The Jordan–Wigner solution of a cluster–Ising model on an open chain of six sites

Each site has a spin ½ with Pauli matrices X, Y, Z, and a string is a product of these. Enclose the lowest eigenvalue E₀ of
  (a) H = −X₁Z₂X₃ − X₂Z₃X₄ − 3X₃Z₄X₅ − 2X₄Z₅X₆ − 2Y₁Y₂ + 2Y₂Y₃ − Y₃Y₄ + 2Y₄Y₅ − 2Y₅Y₆
  (b) H = −X₁Z₂X₃ + X₂Z₃X₄ + X₃Z₄X₅ − X₄Z₅X₆ − Y₁Y₂ − 3Y₂Y₃ − Y₃Y₄ − 3Y₄Y₅ − Y₅Y₆
  (c) H = −X₁Z₂X₃ − X₂Z₃X₄ − X₃Z₄X₅ − X₄Z₅X₆ − Y₁Y₂ − Y₂Y₃ − Y₃Y₄ − Y₄Y₅ − Y₅Y₆
  (d) H = −2X₁Z₂X₃ − 3X₂Z₃X₄ − 3X₃Z₄X₅ − 2X₄Z₅X₆ − 2Y₁Y₂ + 2Y₂Y₃ − 2Y₃Y₄ + 2Y₄Y₅ − 2Y₅Y₆

Bounds, including intermediate ones, are rounded outwards (lower ones down, upper ones up). Percentages come from the rounded numbers as printed.

(a) Let aⱼ = Z₁⋯Zⱼ₋₁Xⱼ and bⱼ = Z₁⋯Zⱼ₋₁Yⱼ, which all anticommute and square to 1. Then X₁Z₂X₃ = ia₃b₁, X₂Z₃X₄ = ia₄b₂, X₃Z₄X₅ = ia₅b₃, X₄Z₅X₆ = ia₆b₄, Y₁Y₂ = ia₁b₂, Y₂Y₃ = ia₂b₃, Y₃Y₄ = ia₃b₄, Y₄Y₅ = ia₄b₅, Y₅Y₆ = ia₅b₆. So H = Σ Mⱼₖ iaⱼbₖ. Rotating the a's and the b's separately makes M diagonal, so the levels are Σ ±ε over its singular values ε.

Here M = [[0, −2, 0, 0, 0, 0], [0, 0, 2, 0, 0, 0], [−1, 0, 0, −1, 0, 0], [0, −1, 0, 0, 2, 0], [0, 0, −3, 0, 0, −2], [0, 0, 0, −2, 0, 0]] and MMᵀ = [[4, 0, 0, 2, 0, 0], [0, 4, 0, 0, −6, 0], [0, 0, 2, 0, 0, 2], [2, 0, 0, 5, 0, 0], [0, −6, 0, 0, 13, 0], [0, 0, 2, 0, 0, 4]], with characteristic polynomial x⁶ − 32x⁵ + 345x⁴ − 1630x³ + 3492x² − 3200x + 1024 = (x − 16)(x − 1)(x² − 6x + 4)(x² − 9x + 16). Its roots x = ε² give
  ε² = 16, so ε = 4
  ε² = 1, so ε = 1
  ε² = 3 − √5, so 0.874 < ε < 0.875
  ε² = 3 + √5, so 2.288 < ε < 2.289
  ε² = 9/2 − √17/2, so 1.561 < ε < 1.562
  ε² = 9/2 + √17/2, so 2.561 < ε < 2.562
The lowest level is at least −0.875 − 1 − 1.562 − 2.289 − 2.562 − 4 = −12.288 and at most −12.284.

So −12.288 ≤ E₀ ≤ −12.284, and the gap 2ε to the next level is at least 1.748. The term-by-term bound, −16, is 30% deeper than this lower bound.

(b) Here M = [[0, −1, 0, 0, 0, 0], [0, 0, −3, 0, 0, 0], [−1, 0, 0, −1, 0, 0], [0, 1, 0, 0, −3, 0], [0, 0, 1, 0, 0, −1], [0, 0, 0, −1, 0, 0]] and MMᵀ = [[1, 0, 0, −1, 0, 0], [0, 9, 0, 0, −3, 0], [0, 0, 2, 0, 0, 1], [−1, 0, 0, 10, 0, 0], [0, −3, 0, 0, 2, 0], [0, 0, 1, 0, 0, 1]], with characteristic polynomial x⁶ − 25x⁵ + 206x⁴ − 637x³ + 814x² − 441x + 81 = (x² − 3x + 1)(x² − 11x + 9)². Its roots x = ε² give
  ε² = 3/2 − √5/2, so 0.618 < ε < 0.619
  ε² = 3/2 + √5/2, so 1.618 < ε < 1.619
  ε² = 11/2 − √85/2, so 0.943 < ε < 0.944, twice
  ε² = 11/2 + √85/2, so 3.179 < ε < 3.18, twice
The lowest level is at least −0.619 − 0.944 − 0.944 − 1.619 − 3.18 − 3.18 = −10.486 and at most −10.480.

So −10.486 ≤ E₀ ≤ −10.480, and the gap 2ε to the next level is at least 1.236. The term-by-term bound, −13, is 24% deeper than this lower bound.

(c) Here M = [[0, −1, 0, 0, 0, 0], [0, 0, −1, 0, 0, 0], [−1, 0, 0, −1, 0, 0], [0, −1, 0, 0, −1, 0], [0, 0, −1, 0, 0, −1], [0, 0, 0, −1, 0, 0]] and MMᵀ = [[1, 0, 0, 1, 0, 0], [0, 1, 0, 0, 1, 0], [0, 0, 2, 0, 0, 1], [1, 0, 0, 2, 0, 0], [0, 1, 0, 0, 2, 0], [0, 0, 1, 0, 0, 1]], with characteristic polynomial x⁶ − 9x⁵ + 30x⁴ − 45x³ + 30x² − 9x + 1 = (x² − 3x + 1)³. Its roots x = ε² give
  ε² = 3/2 − √5/2, so 0.618 < ε < 0.619, three times
  ε² = 3/2 + √5/2, so 1.618 < ε < 1.619, three times
The lowest level is at least −0.619 − 0.619 − 0.619 − 1.619 − 1.619 − 1.619 = −6.714 and at most −6.708.

So −6.714 ≤ E₀ ≤ −6.708, and the gap 2ε to the next level is at least 1.236. The term-by-term bound, −9, is 34% deeper than this lower bound.

(d) Here M = [[0, −2, 0, 0, 0, 0], [0, 0, 2, 0, 0, 0], [−2, 0, 0, −2, 0, 0], [0, −3, 0, 0, 2, 0], [0, 0, −3, 0, 0, −2], [0, 0, 0, −2, 0, 0]] and MMᵀ = [[4, 0, 0, 6, 0, 0], [0, 4, 0, 0, −6, 0], [0, 0, 8, 0, 0, 4], [6, 0, 0, 13, 0, 0], [0, −6, 0, 0, 13, 0], [0, 0, 4, 0, 0, 4]], with characteristic polynomial x⁶ − 46x⁵ + 745x⁴ − 4940x³ + 11920x² − 11776x + 4096 = (x − 16)²(x − 1)²(x² − 12x + 16). Its roots x = ε² give
  ε² = 16, so ε = 4, twice
  ε² = 1, so ε = 1, twice
  ε² = 6 − 2√5, so 1.236 < ε < 1.237
  ε² = 6 + 2√5, so 3.236 < ε < 3.237
The lowest level is at least −1 − 1 − 1.237 − 3.237 − 4 − 4 = −14.474 and at most −14.472.

So −14.474 ≤ E₀ ≤ −14.472, and the gap 2ε to the next level is at least 2. The term-by-term bound, −20, is 38% deeper than this lower bound.